Consistent marginals for the spin-½ XY chain with a field along z

Each site n ∈ ℤ has a spin Sₙ of length ½ (ħ = 1), and

H = Σₙ [SˣₙSˣₙ₊₁ + 0.75 SʸₙSʸₙ₊₁ − Sᶻₙ].

Bound the ground-state energy per site, e, by requiring a cluster's density matrix to look translation invariant.

Gaps and percentages come from the printed, rounded numbers.

On S₁…S₄, sharing each term equally among its copies gives

K = (1/3) (Sˣ₁Sˣ₂ + Sˣ₂Sˣ₃ + Sˣ₃Sˣ₄) + (1/4) (Sʸ₁Sʸ₂ + Sʸ₂Sʸ₃ + Sʸ₃Sʸ₄) − (1/4) (Sᶻ₁ + Sᶻ₂ + Sᶻ₃ + Sᶻ₄),

whose translates add up to H. The sectors of K begin at −0.503589 for even parity of the number of steps down from all spins up and −0.488 for odd. So e ≥ −0.503589 (bounds are verified and rounded outwards). Averaged over translations, the true state has the same reduced density matrix (marginal) on S₁S₂S₃ and S₂S₃S₄, and minimizing ⟨K⟩ under that condition raises the bound to −0.503131. To see what matters, each row below requires one more operator to have the same mean on all its copies in the cluster. Each was picked for its gain and simplicity, from up to 13 tried at that step.

operator | copies' means in the previous optimal density matrix | e ≥ | part of the full gain so far
Sᶻₙ | 0.495, 0.491, 0.491, 0.495 | −0.503166 | 92%
SˣₙSˣₙ₊₁ | −0.028, −0.024, −0.028 | −0.503131 | 100%

The multipliers of these conditions add terms that cancel between translates. Rounded, they give the certificate

K′ = 0.32 Sˣ₁Sˣ₂ + 0.36 Sˣ₂Sˣ₃ + 0.32 Sˣ₃Sˣ₄ + 0.24 Sʸ₁Sʸ₂ + 0.27 Sʸ₂Sʸ₃ + 0.24 Sʸ₃Sʸ₄ − 0.12 Sᶻ₁ − 0.38 Sᶻ₂ − 0.38 Sᶻ₃ − 0.12 Sᶻ₄.

The sectors of K′ begin at −0.5031584 for even parity and −0.480 for odd. So e ≥ −0.503159. The last row's −0.503131 uses the multipliers before rounding, in a separate certificate.

On S₁…S₅, equal shares give −0.503485, and equal marginals on S₁…S₄ and S₂…S₅ give −0.502930.

operator | copies' means in the previous optimal density matrix | e ≥ | part of the full gain so far
Sᶻₙ | 0.495, 0.491, 0.490, 0.491, 0.495 | −0.503008 | 86%
SˣₙSˣₙ₊₁ | −0.028, −0.023, −0.023, −0.028 | −0.502932 | 99.6%

Rounded, the multipliers of these conditions give

K″ = 0.25 Sˣ₁Sˣ₂ + 0.25 Sˣ₂Sˣ₃ + 0.25 Sˣ₃Sˣ₄ + 0.25 Sˣ₄Sˣ₅ + 0.2 Sʸ₁Sʸ₂ + 0.175 Sʸ₂Sʸ₃ + 0.175 Sʸ₃Sʸ₄ + 0.2 Sʸ₄Sʸ₅ − 0.1 Sᶻ₁ − 0.25 Sᶻ₂ − 0.3 Sᶻ₃ − 0.25 Sᶻ₄ − 0.1 Sᶻ₅.

The sectors of K″ begin at −0.50294201 for even parity and −0.485 for odd. So e ≥ −0.502943. The last row's −0.502932 uses the multipliers before rounding, and the full −0.502930 uses all the conditions, in separate certificates.

Matrix-product states of bond dimension χ give e ≤ −0.50261 (χ = 2 to 32). The best product state found has −0.50000, so the correlation energy is about 0.00261. The table's three lower bounds impose no condition, equal means for the terms of H, and equal marginals. The gap from the third to −0.50261 is given relative to the correlation energy.

cluster | states | no condition | terms of H | marginals | gap | time
S₁S₂ | 4 | −0.5039 | −0.5039 | −0.5039 | 49% | 0.02 s
S₁S₂S₃ | 8 | −0.50371 | −0.50345 | −0.50345 | 32% | 0.02 s
S₁…S₄ | 16 | −0.503589 | −0.503131 | −0.503131 | 20% | 0.03 s
S₁…S₅ | 32 | −0.503485 | −0.502930 | −0.502930 | 12% | 0.03 s
S₁…S₆ | 64 | −0.50339 | −0.50281 | −0.50281 | 7.7% | 0.08 s
S₁…S₇ | 128 | −0.50330 | −0.50273 | −0.50273 | 4.6% | 0.7 s

Hence −0.50273 ≤ e ≤ −0.50261. The lower bound comes from the marginals on S₁…S₇, by a separate certificate that is not printed. On S₁…S₇, operators outside H add nothing to the digits of −0.50273.

uncertified mean | optimum on 4 spins | on 7 | trial state
SˣₙSˣₙ₊₁ | −0.027 | −0.024 | −0.022
SʸₙSʸₙ₊₁ | 0.023 | 0.020 | 0.019
Sᶻₙ | 0.493 | 0.494 | 0.495

The optimum has entropy under 0.01 bits on S₁…S₄ but 0.06 on S₁S₂S₃, a drop that no translation-invariant state can have. On S₁…S₇ the drop is 0.056 bits.

With coefficient g on O = Sᶻₙ, equal marginals within S₁…S₆ and freshly optimized trial states with χ ≤ 16 give:

g | e ≥ | e ≤ | product state | gap | ⟨O⟩ at the optimum | in the trial state
−0.25 | −0.3039 | −0.2978 | −0.2656 | 19% | 0.091 | 0.090
−0.5 | −0.3400 | −0.3325 | −0.3125 | 38% | 0.166 | 0.190
−1 | −0.50281 | −0.50261 | −0.50000 | 7.7% | 0.493 | 0.495
−1.5 | −0.751449 | −0.751434 | −0.750000 | 1.0% | 0.499 | 0.499
−2 | −1.001031 | −1.001027 | −1.000000 | 0.39% | 0.499 | 0.499